Ground-state bootstrap of a circuit of five Josephson junctions on four islands

Superconducting islands 1, 2, 3 and 4 and the ground, 0, are joined by the junctions 1–2, 2–0 (area 0.75), 2–4, 3–0 and 3–4. A junction of the default area, 1, has capacitance C and Josephson energy 15, in units of e²/2C. A further capacitance C joins each of 1–0, 2–0, 3–0 and 4–0. H = 4nᵀc⁻¹n + V, where c is the capacitance matrix in units of C, nⱼ = −i ∂/∂φⱼ counts Cooper pairs, with no cut-off, and
  V = −11.25 cos φ₂ − 15 cos φ₃ − 15 cos(φ₁ − φ₂) − 15 cos(φ₂ − φ₄) − 15 cos(φ₃ − φ₄).
Bound the ground energy E₀ on both sides.

Bounds, including derived ones, are rounded outwards (lower ones down, upper ones up). Gaps and growth factors come from the printed numbers.

Here c = [2, −1, 0, 0; −1, 3.75, 0, −1; 0, 0, 3, −1; 0, −1, −1, 3], so the charging energy is (54n₁² + 32n₁n₂ + 4n₁n₃ + 12n₁n₄ + 32n₂² + 8n₂n₃ + 24n₂n₄ + 35n₃² + 26n₃n₄ + 39n₄²)/23. The ground state is invariant under (φ₁, φ₂, φ₃, φ₄) → (−φ₁, −φ₂, −φ₃, −φ₄). For an angle θ, write i[H, θ] = 2κm with [θ, m] = i, and V′ = i[m, V]. The stationarity of m sin tθ is the recursion 2κt⟨m cos tθ m⟩ = ⟨V′ sin tθ⟩ − ½κt³⟨cos tθ⟩. For instance, at t = 1:
  θ = φ₁ − φ₂: κ = 54/23, m = (19n₁ − 8n₂ − n₃ − 3n₄)/27, V′ = (−30 sin φ₂ − 5 sin φ₃ + 135 sin(φ₁ − φ₂) − 25 sin(φ₂ − φ₄) + 10 sin(φ₃ − φ₄))/9
    ⟨m cos θ m⟩ = (3105 + 690⟨cos φ₁⟩ + 575⟨cos(φ₁ − φ₄)⟩ − 486⟨cos(φ₁ − φ₂)⟩ + 115⟨cos(φ₁ − φ₂ + φ₃)⟩ − 115⟨cos(φ₁ − φ₂ − φ₃)⟩ − 690⟨cos(φ₁ − 2φ₂)⟩ − 3105⟨cos(2φ₁ − 2φ₂)⟩ − 230⟨cos(φ₁ − φ₂ + φ₃ − φ₄)⟩ + 230⟨cos(φ₁ − φ₂ − φ₃ + φ₄)⟩ − 575⟨cos(φ₁ − 2φ₂ + φ₄)⟩)/1944
  θ = φ₂: κ = 32/23, m = 0.5n₁ + n₂ + 0.125n₃ + 0.375n₄, V′ = 11.25 sin φ₂ + 1.875 sin φ₃ − 7.5 sin(φ₁ − φ₂) + 9.375 sin(φ₂ − φ₄) − 3.75 sin(φ₃ − φ₄)
    ⟨m cos θ m⟩ = (2070 + 1380⟨cos φ₁⟩ − 256⟨cos φ₂⟩ + 1725⟨cos φ₄⟩ − 2070⟨cos 2φ₂⟩ − 345⟨cos(φ₂ + φ₃)⟩ + 345⟨cos(φ₂ − φ₃)⟩ − 1380⟨cos(φ₁ − 2φ₂)⟩ − 1725⟨cos(2φ₂ − φ₄)⟩ + 690⟨cos(φ₂ + φ₃ − φ₄)⟩ − 690⟨cos(φ₂ − φ₃ + φ₄)⟩)/1024

For a real periodic F, H is the local energy ε = (H exp F)/exp F plus a positive form in the operators ∂ⱼ − ∂ⱼF. Take
  F = 0.9 cos φ₂ + 1.7 cos φ₃ + 1.6 cos(φ₁ − φ₂) + 1.5 cos(φ₂ − φ₄) + 1.3 cos(φ₃ − φ₄)
  ∂₁F = −1.6 sin(φ₁ − φ₂)
  ∂₂F = −0.9 sin φ₂ + 1.6 sin(φ₁ − φ₂) − 1.5 sin(φ₂ − φ₄)
  ∂₃F = −1.7 sin φ₃ − 1.3 sin(φ₃ − φ₄)
  ∂₄F = 1.5 sin(φ₂ − φ₄) + 1.3 sin(φ₃ − φ₄)
  ε = (−45218 − 4608 cos φ₁ − 45990 cos φ₂ − 57100 cos φ₃ − 15124 cos φ₄ − 4800 cos(φ₁ − φ₄) − 51720 cos(φ₁ − φ₂) + 2592 cos 2φ₂ + 1224 cos(φ₂ + φ₃) − 54900 cos(φ₂ − φ₄) − 8244 cos(φ₂ − φ₃) + 10115 cos 2φ₃ − 56520 cos(φ₃ − φ₄) − 1088 cos(φ₁ − φ₂ + φ₃) + 1088 cos(φ₁ − φ₂ − φ₃) + 4608 cos(φ₁ − 2φ₂) + 5400 cos(2φ₂ − φ₄) − 6462 cos(φ₂ + φ₃ − φ₄) + 1872 cos(φ₂ − φ₃ + φ₄) + 4590 cos(φ₂ − φ₃ − φ₄) + 9724 cos(2φ₃ − φ₄) + 13824 cos(2φ₁ − 2φ₂) + 1664 cos(φ₁ − φ₂ + φ₃ − φ₄) − 1664 cos(φ₁ − φ₂ − φ₃ + φ₄) + 4800 cos(φ₁ − 2φ₂ + φ₄) + 10575 cos(2φ₂ − 2φ₄) + 7020 cos(φ₂ + φ₃ − 2φ₄) + 8112 cos(2φ₃ − 2φ₄))/4600
A sum of squares proves ε ≥ −58.4, so E₀ ≥ −58.4.

At level L, an operator O combines products of up to L of V's exponentials, and of up to L − 1 with one nⱼ. Every state has ⟨O†O⟩ ≥ 0, and the ground state is stationary and has ⟨O†[H, O]⟩ ≥ 0 too. The least and greatest ⟨H⟩ that they allow bound E₀, by exactly checked semidefinite duals. The gap is from the lower bound to the best trial energy, relative to the zero-point energy, E₀ − min V ≈ 15.6.

L | operators | lower, from ⟨O†O⟩ alone | lower | upper | gap | seconds
1 | 15 | −56.47 | −56.37 | none | 0.049 | 0.2
2 | 99 | −55.621 | −55.6073 | −52.8 | 2.1×10⁻⁴ | 130

Trial states give E₀ ≤ −52.6 (a product state) and E₀ ≤ −55.6040 (all |nⱼ| ≤ 9). With constraints left out at level 2:

restriction | lower | distance from the best trial energy grows by
only multiples of one term's angle | −55.6088 | ×1.5
⟨O†[H, O]⟩ ≥ 0 only at level 1, stationarity kept | −55.620 | ×4.8
no new operator uses φ₁ − φ₂ | −55.83 | ×68

The constraints bound other means too. The last two columns are uncertified.

mean of | certified at level 2, with ⟨H⟩ ≤ the trial energy | an optimum of ⟨O†O⟩ ≥ 0 at level 1 | product state
cos(φ₁ − φ₂) | [0.86187, 0.86252] | 0.86 | 0.80
cos φ₂ | [0.89980, 0.90006] | 0.90 | 0.93

With a flux phase of π on junction 3–4 instead, level 2 and a trial state put E₀ in [−41.442, −41.379], higher by at least 14.1. The harmonic approximation min V + ½Σω, with min V ≈ −71.25 and ω ≈ 5.45, 7.75, 9.29, 9.76, gives −55.125, which is provably too high.